Heat-bath dynamics of the paths of a 3-state Markov chain

A doubly infinite sequence of the letters a, b, c is a stationary Markov chain, whose transition matrix is [[3,3,0], [2,2,2], [2,2,2]]/6. At rate 1 each site is redrawn given all the others. Bound the generator's gap Δ in equilibrium.

All bounds are rounded outwards (lower ones down, upper ones up). The percentage width comes from the printed bounds.

Minus the generator is H = Σhᵢ, with projectors hᵢ = 1 − (conditional average over site i). In each context, with a dot for that site, the odds of a:b:c are
3:2:0 in a·a a·b
3:2:2 in b·a b·b c·a c·b
0:1:1 in b·c c·c
Elsewhere its value is forced.
The moves connect all fillings of 2 or more sites, so only constants are invariant.

Path coupling gives Δ ≥ κ if a one-site difference between two copies always heals faster, by κ, than it spreads. The same update rule extends to forbidden configurations, so the copies may pass through those. The difference heals at rate 1, and spreads at the total variation by which it shifts a neighbour's law. When the site beyond is a, b, c, that is:
difference | left | right | worst total
a/b | 0, 0, 0 | 2/7, 2/7, 1/2 | 1/2
a/c | 3/5, 3/7, 3/7 | 2/7, 2/7, 1/2 | 11/10
b/c | 3/5, 3/7, 3/7 | 0, 0, 0 | 3/5
So κ = 1 − 11/10 = −1/10, which fails.

On 2 free sites (in parentheses) between fixed ones, the slowest blocks of H are
a(aa,ab,ba,bb,bc)a (and 1 more with this spectrum): [[28,−14,−14,0,0], [−21,35,0,−14,0], [−21,0,41,−10,−10], [0,−21,−15,46,−10], [0,0,−15,−10,25]]/35, characteristic polynomial x(x − 1)(x − 2)(35x² − 70x + 29), eigenvalues 0, (35 − √210)/35, 1, (35 + √210)/35, 2
a(ab,bb,bc)c: [[4,−4,0], [−6,11,−5], [0,−5,5]]/10, characteristic polynomial x(10x² − 20x + 7), eigenvalues 0, (10 − √30)/10, (10 + √30)/10
b(ab,bb,bc,cb,cc)c (and 1 more with this spectrum): [[8,−4,0,−4,0], [−6,17,−7,−4,0], [0,−7,14,0,−7], [−6,−4,0,17,−7], [0,0,−7,−7,14]]/14, characteristic polynomial x(x − 1)(x − 2)(14x² − 28x + 11), eigenvalues 0, (14 − √42)/14, 1, (14 + √42)/14, 2

A short certificate, checked exactly, is M = {h₁,h₂} + ΣᵢΣ_P aᵢ(P) Pᵢ ≥ 0, where h = ΣP, with one projector P for each context:
context | a₁, a₂ | 1 − Σa
a·a | 0.6, 0.1 | 0.3
a·b | 0.7, 0 | 0.3
b·a, b·b, c·a, c·b | 0.35, 0.35 | 0.3
b·c, c·c | −0.1, 0.8 | 0.3
The anticommutators have total weight 1 at distance 1, as in H², and farther terms commute and have products ≥ 0. So the translates of M add up to at most H² − 0.3H, and Δ ≥ 0.3.

The transfer matrix on a, b, c is [[3,3,0], [2,2,2], [2,2,2]]/6. From x(6x − 1)(x − 1) = 0 its top eigenvalue is 1, with left vector (2, 2, 1) and right (1, 1, 1). So P(aa) = 1/5, P(ab) = 1/5, P(ba) = 2/15, P(bb) = 2/15, P(bc) = 2/15, P(ca) = 1/15, P(cb) = 1/15, P(cc) = 1/15.

Upper bounds. A test function Σₓe^(ikx)uₓ gives Δ ≤ f/S, its Dirichlet form over its variance, per site. Below, [w] is 1 where the string w occurs and 0 elsewhere. For u = [a] − [c] at k = 0, f sums probability × rate × |change|² over one direction of each move that contributes: (c→a)a 1/15 × 3/7 × 4; (c→a)b 1/15 × 3/7 × 4; (c→b)a 1/15 × 2/7 × 1; (c→b)b 1/15 × 2/7 × 1; (c→b)c 1/15 × 1/2 × 1; a(b→a)a 1/15 × 3/5 × 1; a(b→a)b 1/15 × 3/5 × 1; b(b→a)a 2/45 × 3/7 × 1; b(b→a)b 2/45 × 3/7 × 1; c(b→a)a 1/45 × 3/7 × 1; c(b→a)b 1/45 × 3/7 × 1. S is the Fourier sum of the covariances at all distances. The best few distinct bounds from each length of string, with k the best multiple of π/2 or π/3 for each u:
u | mean | covariance at distance 0, 1, … | k | S | f | Δ ≤
[a] | 2/5 | 6/25, 1/25, 1/150 | 0 | 42/125 | 34/175 | 85/147
[b] | 2/5 | 6/25, −2/75, −1/225 | π | 2/7 | 73/350 | 73/100
[c] | 1/5 | 4/25, 2/75, 1/225 | 0 | 28/125 | 9/70 | 225/392
[a] − [c] | 1/5 | 14/25, 4/25, 2/75 | 0 | 118/125 | 153/350 | 0.464
[aa] | 1/5 | 4/25, 3/50, 1/100 | 0 | 38/125 | 9/35 | 225/266
[cc] | 1/15 | 14/225, 4/225, 2/675 | 0 | 118/1125 | 31/315 | 775/826
[aaa] | 1/10 | 9/100, 1/25, 3/200 | 0 | 103/500 | 8/35 | 800/721
[abc] | 1/15 | 14/225, −1/225, −1/225 | π | 4/63 | 31/450 | 217/200
Optimizing u on 2, 3, 4, 5, 6 sites (5, 13, 34, 89, 233 parameters, 0.2 s) gives Δ ≤ 0.46135, 0.461146, 0.461133, 0.461133, 0.461132 at k = 0.

Lower bounds. Let εₘ be the least nonzero level of m consecutive terms with the worst fixed boundary. Terms more than 1 apart commute, so their products are ≥ 0, and ‖h‖ ≤ 1. Squaring the block and adding its translates, as Knabe did, then gives Δ ≥ (mεₘ − 1)/(m − 1). Gosset and Mozgunov's weights j(m + 1 − j) on the terms give (28/27)(ε₆ − 3/28) at m = 6. More flexibly, a semidefinite program makes Σᵢⱼhᵢhⱼ/(m − |i − j|) − γΣhᵢ/m + Y⊗1 − 1⊗Y ≥ 0 on the block, where Y acts on the excited states of m − 1 terms, within each class of strings that they connect. Over all translates Y cancels and only distant products are missing, so H² ≥ γH and Δ ≥ γ.
m | largest matrix | εₘ ≥ | that boundary | Knabe | Gosset–Mozgunov | unknowns in Y | γ | seconds
2 | 8 | 0.4522 | a…c | none | none | 16 | 0.4578 | 0.03
3 | 21 | 0.4522 | a…c | 0.1783 | 0.211 | 155 | 0.46087 | 0.06
4 | 55 | 0.4522 | a…c | 0.2696 | 0.300 | 1180 | 0.461107 | 0.7
5 | 144 | 0.4522 | a…c | 0.315 | 0.338 | – | not run | 0.04
6 | 377 | 0.4522 | a…c | 0.342 | 0.357 | – | not run | 0.5

What mattered at m = 4. Each version of that inequality is limited by a worst block state (uncertified), whose products at distance 0, 1, … add up to about the best γ, in units of its energy. With Y = 0 it has 8, 24, 42, 26% of its energy on successive terms, whereas Y forces equal shares.
version | % of its energy in the leading contexts | products by distance | γ
Y = 0 | b·b: 29, b·c: 23, a·b: 17, c·c: 10, the rest: 21 | 1.000, −0.730, ≈0, ≈0 | 0.2697
no products beyond distance 1 | b·b: 26, b·a: 21, c·b: 16, c·a: 13, the rest: 24 | 1.000, −0.541 | 0.4588
full | b·b: 25, b·a: 24, c·b: 13, c·a: 13, the rest: 25 | 1.000, −0.539, 0.001, ≈0 | 0.461107

So 0.461107 ≤ Δ ≤ 0.461132, a width of 0.0054% of the upper bound.